Interstitial ordering on the fcc lattice, with V₁, V₃ and Y

The infinite fcc lattice consists of the integer points (x, y, z) with x + y + z even, with metric R² = x² + y² + z². Each site has an occupation n = 0 or 1, and H = Σ V nᵢnⱼ + Σ Y nᵢnⱼnₖnₗ, counting each pair once, with couplings labelled by symmetry class. The particles model guest atoms in the octahedral holes of an fcc host, ignoring any lower symmetry of the host. Y acts on every image of the regular tetrahedron (0,0,0), (1,1,0), (1,0,1), (0,1,1) (2 per site).

class | R² | example | pairs per site
1 | 2 | (0,0,0) to (1,1,0) | 6
3 | 6 | (0,0,0) to (2,1,1) | 12

Bound the least energy per site E₀ at each filling θ from 0 to 1, for (V₁, V₃, Y) = (3, 1, −1), (5, 1, −1), (4, −1, 2), (10, 1, −5), (3, −1, −1), (5, 3, −3), (12, 11, −3), (−20, 6, −1), (3, 2, 1) and (5, −3, 2).

With spatial averages θ = ⟨n⟩, P = ⟨nᵢnⱼ⟩ and U = ⟨nᵢnⱼnₖnₗ⟩, the energy per site is E = 6V₁P₁ + 12V₃P₃ + 2YU. An inequality that holds in every state of a small cluster can be averaged over all the cluster's symmetry images. That makes it a linear constraint on these moments in any configuration, periodic or not. Below, a, b, c, … are the values on a cluster's sites, in order, and brackets give the classes of their pairs. Coexisting domains of two structures attain the chord between their points (θ, E). Kanamori's method proves a chord to be E₀ by writing E minus the chord as a sum of nonnegative terms.

For (3, 1, −1), E = 18P₁ + 12P₃ − 2U. A search of periodic cells suggests these structures, with moments (θ, P₁, P₃, U):
I: the empty lattice; (0, 0, 0, 0); E = 0
II: particles only at (0,0,0), with periods (2,0,0), (0,2,0), (0,0,2) (4-site cell); (1/4, 0, 0, 0); E = 0
III: particles only where y ≡ 0 mod 2 (2-site cell); (1/2, 1/6, 1/6, 0); E = 5
IV: vacancies only where z ≡ 0 mod 3 (3-site cell); (2/3, 4/9, 1/3, 1/3); E = 34/3
V: vacancies only at (0,0,0), with periods (2,0,0), (0,2,0), (0,0,2) (4-site cell); (3/4, 1/2, 1/2, 0); E = 15
VI: the full lattice; (1, 1, 1, 1); E = 28

On the regular tetrahedron a (0,0,0), b (1,1,0), c (1,0,1), d (0,1,1), add these lines, whose means follow the arrows:
  ab + ac + ad + bc + bd + cd → 6P₁
  −6abcd → −6U
Over 2⁴ states the least sum is 0, so L₁ = P₁ − U ≥ 0.
Chord I–II is exact, as E = 2L₁ + 16P₁ + 12P₃ ≥ 0.
On the tetrahedron a (0,−1,−1), b (2,0,0), c (1,1,0), d (1,0,1) [bc, bd, cd in class 1; ab, ac, ad in 3], the integer N = a+b+c+d has ⟨N⟩ = 4θ and ⟨N²⟩ = 4θ + 6P₁ + 6P₃, so (N−1)(N−2) ≥ 0 gives L₂ = 1 − 4θ + 3P₁ + 3P₃ ≥ 0.
On the sites of L₁, add:
  −(a + b + c + d) → −4θ
  ab + ac + ad + bc + bd + cd → 6P₁
  −3abcd → −3U
Over 2⁴ states the least sum is −1, so L₃ = 1 − 4θ + 6P₁ − 3U ≥ 0.
Chord II–III is exact, as E − (20θ − 5) = 4L₂ + L₃ + U ≥ 0.
On the sites of L₂, N = a+b+c+d has ⟨N⟩ = 4θ and ⟨N²⟩ = 4θ + 6P₁ + 6P₃, so (N−2)(N−3) ≥ 0 gives L₄ = 3 − 8θ + 3P₁ + 3P₃ ≥ 0.
On the regular tetrahedron a (0,0,0), b (1,1,0), c (1,0,1), d (0,1,1) [all pairs in class 1; abcd in U], L₅ = ⟨a(1−b)(1−c)(1−d) + (1−a)(1−c)(1−d) + (1−a)(1−b)(1−d) + (1−a)(1−b)(1−c)⟩ = 3 − 8θ + 6P₁ − U ≥ 0.
Chord III–IV is exact, as E − (38θ − 14) = (1/2)L₃ + 4L₄ + (1/2)L₅ ≥ 0.
On (0,0,0), (2,1,1) [in class 3], L₆ = ⟨(1−a)(1−b)⟩ = 1 − 2θ + P₃ ≥ 0.
Chord IV–V is exact, as E − (44θ − 18) = 2L₄ + 2L₅ + 6L₆ ≥ 0.
On (0,0,0), (1,1,0) [in class 1], L₇ = ⟨(1−a)(1−b)⟩ = 1 − 2θ + P₁ ≥ 0.
Chord V–VI is exact, as E − (52θ − 24) = 2L₅ + 12L₆ + 6L₇ ≥ 0.

So at chemical potential μ the ground state has θ = 1/4 for 0 < μ < 20, θ = 1/2 for 20 < μ < 38, θ = 2/3 for 38 < μ < 44 and θ = 3/4 for 44 < μ < 52. A linear program at fixed θ also bounds E₀, starting from the range that the one-site moment leaves each term alone (Fréchet's inequalities). The table gives its bound at the θ of II, III, IV and V as larger clusters are admitted, and the worst gap there, relative to the 19/8 by which III beats a random arrangement with the same θ, which has E = 59/8.

θ | 1/4 | 1/2 | 2/3 | 3/4 | gap
each term alone (Fréchet) | −1/2 | −1 | 26/3 | 27/2 | 253%
plus L on ≤ 4 sites | 0 | 5 | 34/3 | 15 | 0

For (5, 1, −1), E = 30P₁ + 12P₃ − 2U. The candidates are:
I: θ = 0, E = 0
II: θ = 1/4, E = 0
III: θ = 1/2, E = 7
V: θ = 3/4, E = 21
VI: θ = 1, E = 40

Chord I–II is exact, as E = 2L₁ + 28P₁ + 12P₃ ≥ 0.
Chord II–III is exact, as E − (28θ − 7) = 4L₂ + 3L₃ + 7U ≥ 0.
Chord III–V is exact, as E − (56θ − 21) = 4L₄ + 3L₅ + U ≥ 0.
Chord V–VI is exact, as E − (76θ − 36) = 2L₅ + 12L₆ + 18L₇ ≥ 0.
So θ = 1/4 for 0 < μ < 28, θ = 1/2 for 28 < μ < 56 and θ = 3/4 for 56 < μ < 76.

For (4, −1, 2), E = 24P₁ − 12P₃ + 4U. The candidates are:
I: θ = 0, E = 0
VII: particles only where 2x + z ≡ 0 mod 4 (4-site cell); (1/4, 0, 1/12, 0); E = −1
VIII: particles only where 2x + z ≡ 0, 1 mod 4 (4-site cell); (1/2, 1/6, 1/3, 0); E = 0
IX: vacancies only where 2x + z ≡ 0 mod 4 (4-site cell); (3/4, 1/2, 7/12, 0); E = 5
VI: θ = 1, E = 16

On the sites of L₂, N = b+c+d−a has ⟨N⟩ = 2θ and ⟨N²⟩ = 4θ + 6P₁ − 6P₃, so N(N−1) ≥ 0 gives L₈ = θ + 3P₁ − 3P₃ ≥ 0.
Chord I–VII is exact, as E + 4θ = 4L₈ + 12P₁ + 4U ≥ 0.
Chord VII–VIII is exact, as E − (4θ − 2) = 2L₃ + 4L₈ + 10U ≥ 0.
On the sites of L₂, N = b+c+d−a has ⟨N⟩ = 2θ and ⟨N²⟩ = 4θ + 6P₁ − 6P₃, so (N−1)(N−2) ≥ 0 gives L₉ = 1 − θ + 3P₁ − 3P₃ ≥ 0.
Chord VIII–IX is exact, as E − (20θ − 10) = 2L₅ + 4L₉ + 6U ≥ 0.
On the sites of L₁, add:
  a + b + c + d → 4θ
  −(ab + ac + ad + bc + bd + cd) → −6P₁
  2abcd → 2U
Over 2⁴ states the least sum is 0, so L₁₀ = 2θ − 3P₁ + U ≥ 0.
Chord IX–VI is exact, as E − (44θ − 28) = 24L₇ + 4L₉ + 4L₁₀ ≥ 0.
So θ = 1/4 for −4 < μ < 4, θ = 1/2 for 4 < μ < 20 and θ = 3/4 for 20 < μ < 44.

For (10, 1, −5), E = 60P₁ + 12P₃ − 10U. The candidates are:
I: θ = 0, E = 0
II: θ = 1/4, E = 0
III: θ = 1/2, E = 12
IV: θ = 2/3, E = 82/3
VI: θ = 1, E = 62

Chord I–II is exact, as E = 10L₁ + 50P₁ + 12P₃ ≥ 0.
Chord II–III is exact, as E − (48θ − 12) = 4L₂ + 8L₃ + 14U ≥ 0.
Chord III–IV is exact, as E − (92θ − 34) = L₃ + 4L₄ + 7L₅ ≥ 0.
Chord IV–VI is exact, as E − (104θ − 42) = 10L₅ + 12L₆ ≥ 0.
So θ = 1/4 for 0 < μ < 48, θ = 1/2 for 48 < μ < 92 and θ = 2/3 for 92 < μ < 104. At θ = 1/2 the linear program's bound, with Fréchet's inequalities always kept, drops from 12 to 58/5 without L₃. No other single L matters there.

For (3, −1, −1), E = 18P₁ − 12P₃ − 2U. The candidates are:
I: θ = 0, E = 0
VII: θ = 1/4, E = −1
VIII: θ = 1/2, E = −1
VI: θ = 1, E = 4

Chord I–VII is exact, as E + 4θ = 2L₁ + 4L₈ + 4P₁ ≥ 0.
Chord VII–VIII is exact, as E + 1 = L₃ + 4L₈ + U ≥ 0.
Chord VIII–VI is exact, as E − (10θ − 6) = (1/2)L₃ + (1/2)L₅ + 4L₉ ≥ 0.
So θ = 1/4 for −4 < μ < 0 and θ = 1/2 for 0 < μ < 10. At θ = 1/2 the linear program's bound drops from −1 to −6/5 without L₃. No other single L matters there.

For (5, 3, −3), E = 30P₁ + 36P₃ − 6U. The candidates are:
I: θ = 0, E = 0
II: θ = 1/4, E = 0
X: particles only where z ≡ 0 mod 3 (3-site cell); (1/3, 1/9, 0, 0); E = 10/3
III: θ = 1/2, E = 11
IV: θ = 2/3, E = 70/3
VI: θ = 1, E = 60

Chord I–II is exact, as E = 6L₁ + 24P₁ + 36P₃ ≥ 0.
On a (0,0,0), b (1,1,0), c (1,0,1), d (0,1,1), e (2,2,2), add:
  −(b + c + d + e) → −4θ
  bc + bd + cd → 3P₁
  be + ce + de → 3P₃
  −abcd → −U
Over 2⁵ states the least sum is −1, so L₁₁ = 1 − 4θ + 3P₁ + 3P₃ − U ≥ 0.
Chord II–X is exact, as E − (40θ − 10) = 4L₂ + 6L₁₁ + 6P₃ ≥ 0.
On (1,2,−1), (0,0,0), (2,1,1) [all pairs in class 3], (a+b+c−1)(a+b+c−2) ≥ 0 gives L₁₂ = 1 − 3θ + 3P₃ ≥ 0.
Chord X–III is exact, as E − (46θ − 12) = 4L₂ + 6L₁₁ + 2L₁₂ ≥ 0.
Chord III–IV is exact, as E − (74θ − 26) = 2L₃ + 6L₄ + 6L₁₂ ≥ 0.
Chord IV–VI is exact, as E − (110θ − 50) = (1/2)L₃ + (9/2)L₅ + 36L₆ ≥ 0.
So θ = 1/4 for 0 < μ < 40, θ = 1/3 for 40 < μ < 46, θ = 1/2 for 46 < μ < 74 and θ = 2/3 for 74 < μ < 110. At θ = 1/2 the linear program's bound drops from 11 to 10 without L₁₂. No other single L matters there.

For (12, 11, −3), E = 72P₁ + 132P₃ − 6U. The candidates are:
I: θ = 0, E = 0
II: θ = 1/4, E = 0
X: θ = 1/3, E = 8
III: θ = 1/2, E = 34
IV: θ = 2/3, E = 74
V: θ = 3/4, E = 102
VI: θ = 1, E = 198

Chord I–II is exact, as E = 6L₁ + 66P₁ + 132P₃ ≥ 0.
Chord II–X is exact, as E − (96θ − 24) = 18L₂ + 6L₁₁ + 60P₃ ≥ 0.
Chord X–III is exact, as E − (156θ − 44) = 18L₂ + 6L₁₁ + 20L₁₂ ≥ 0.
Chord III–IV is exact, as E − (240θ − 86) = 2L₃ + 20L₄ + 24L₁₂ ≥ 0.
Chord IV–V is exact, as E − (336θ − 150) = 12L₄ + 6L₅ + 96L₆ ≥ 0.
Chord V–VI is exact, as E − (384θ − 186) = 18L₅ + 132L₆ + 12L₁₀ ≥ 0.
So θ = 1/4 for 0 < μ < 96, θ = 1/3 for 96 < μ < 156, θ = 1/2 for 156 < μ < 240, θ = 2/3 for 240 < μ < 336 and θ = 3/4 for 336 < μ < 384. At θ = 1/2 the linear program's bound drops from 34 to 24 without L₁₂. No other single L matters there.

For (−20, 6, −1), E = −120P₁ + 72P₃ − 2U. The candidates are:
I: θ = 0, E = 0
XI: particles only where z ≡ 0, 1 mod 4 (4-site cell); (1/2, 1/3, 1/6, 1/4); E = −57/2
VI: θ = 1, E = −50

On (0,0,0), (1,1,0), (−1,0,1) [ab, ac in 1; bc in 3], (b+c−a)(b+c−a−1) ≥ 0 gives L₁₃ = θ − 2P₁ + P₃ ≥ 0.
On the centred triangle a (0,1,−1), b (−1,−1,0), c (0,0,0), d (1,0,1) [ac, bc, cd in 1; ab, ad, bd in 3], N = a+b−c+d has ⟨N⟩ = 2θ and ⟨N²⟩ = 4θ − 6P₁ + 6P₃, so N(N−1) ≥ 0 gives L₁₄ = θ − 3P₁ + 3P₃ ≥ 0.
On the octahedron a (0,0,0), b (2,0,0), c (1,1,0), d (1,0,1), e (0,1,1), f (2,1,1), add:
  2cd → 2P₁
  af + be → 2P₃
  −2(acde + bcdf) → −4U
Over 2⁶ states the least sum is 0, so L₁₅ = P₁ + P₃ − 2U ≥ 0.
Chord I–XI is exact, as E + 57θ = 50L₁₃ + 7L₁₄ + L₁₅ ≥ 0.
On the sites of L₁₄, N = a+b−c+d has ⟨N⟩ = 2θ and ⟨N²⟩ = 4θ − 6P₁ + 6P₃, so (N−1)(N−2) ≥ 0 gives L₁₆ = 1 − θ − 3P₁ + 3P₃ ≥ 0.
Chord XI–VI is exact, as E − (−43θ − 7) = 50L₁₃ + L₁₅ + 7L₁₆ ≥ 0.
So θ = 1/2 for −57 < μ < −43. At θ = 1/2 the linear program's bound drops from −57/2 to −139/4 without L₁₃ and −86/3 without L₁₅. No other single L matters there.

For (3, 2, 1), E = 18P₁ + 24P₃ + 2U. The candidates are:
I: θ = 0, E = 0
II: θ = 1/4, E = 0
X: θ = 1/3, E = 2
III: θ = 1/2, E = 7
V: θ = 3/4, E = 21
VI: θ = 1, E = 44

Chord I–II is exact, as E = 18P₁ + 24P₃ + 2U ≥ 0.
Chord II–X is exact, as E − (24θ − 6) = 6L₂ + 6P₃ + 2U ≥ 0.
Chord X–III is exact, as E − (30θ − 8) = 6L₂ + 2L₁₂ + 2U ≥ 0.
On a (2,−1,−1), b (−1,2,−1), c (0,0,0), d (1,1,0), e (1,0,1), f (0,1,1), g (−1,−1,2), k (2,2,2), add:
  −2(a + b + g + k) − 4(c + d + e + f) → −24θ
  cd + ce + cf + de + df + ef → 6P₁
  ac + ad + ae + bc + bd + bf + cg + dk + eg + ek + fg + fk → 12P₃
  cdef → U
Over 2⁸ states the least sum is −9, so L₁₇ = 9 − 24θ + 6P₁ + 12P₃ + U ≥ 0.
Chord III–V is exact, as E − (56θ − 21) = 4L₄ + L₁₇ + U ≥ 0.
Chord V–VI is exact, as E − (92θ − 48) = 24L₆ + 24L₇ + 2L₁₀ ≥ 0.
So θ = 1/4 for 0 < μ < 24, θ = 1/3 for 24 < μ < 30, θ = 1/2 for 30 < μ < 56 and θ = 3/4 for 56 < μ < 92.

For (5, −3, 2), E = 30P₁ − 36P₃ + 4U. The candidates are:
I: θ = 0, E = 0
VIII: θ = 1/2, E = −7
IX: θ = 3/4, E = −6
VI: θ = 1, E = −2

On (2,0,0), (1,1,0), (0,−1,1) [ab in 1; ac, bc in 3], (a+b−c)(a+b−c−1) ≥ 0 gives L₁₈ = θ + P₁ − 2P₃ ≥ 0.
Chord I–VIII is exact, as E + 14θ = 8L₈ + 6L₁₈ + 4U ≥ 0.
On the sites of L₁₇, add:
  2(a + b + g + k) − (c + d + e + f) → 4θ
  cd + ce + cf + de + df + ef → 6P₁
  −(ac + ad + ae + bc + bd + bf + cg + dk + eg + ek + fg + fk) → −12P₃
  cdef → U
Over 2⁸ states the least sum is −1, so L₁₉ = 1 + 4θ + 6P₁ − 12P₃ + U ≥ 0.
Chord VIII–IX is exact, as E − (4θ − 9) = 8L₉ + L₁₉ + 3U ≥ 0.
Chord IX–VI is exact, as E − (16θ − 18) = 6L₇ + 12L₉ + 4L₁₀ ≥ 0.
So θ = 1/2 for −14 < μ < 4 and θ = 3/4 for 4 < μ < 16.

The searches whose results were kept took 0.7 s, with candidate clusters and inequalities already listed.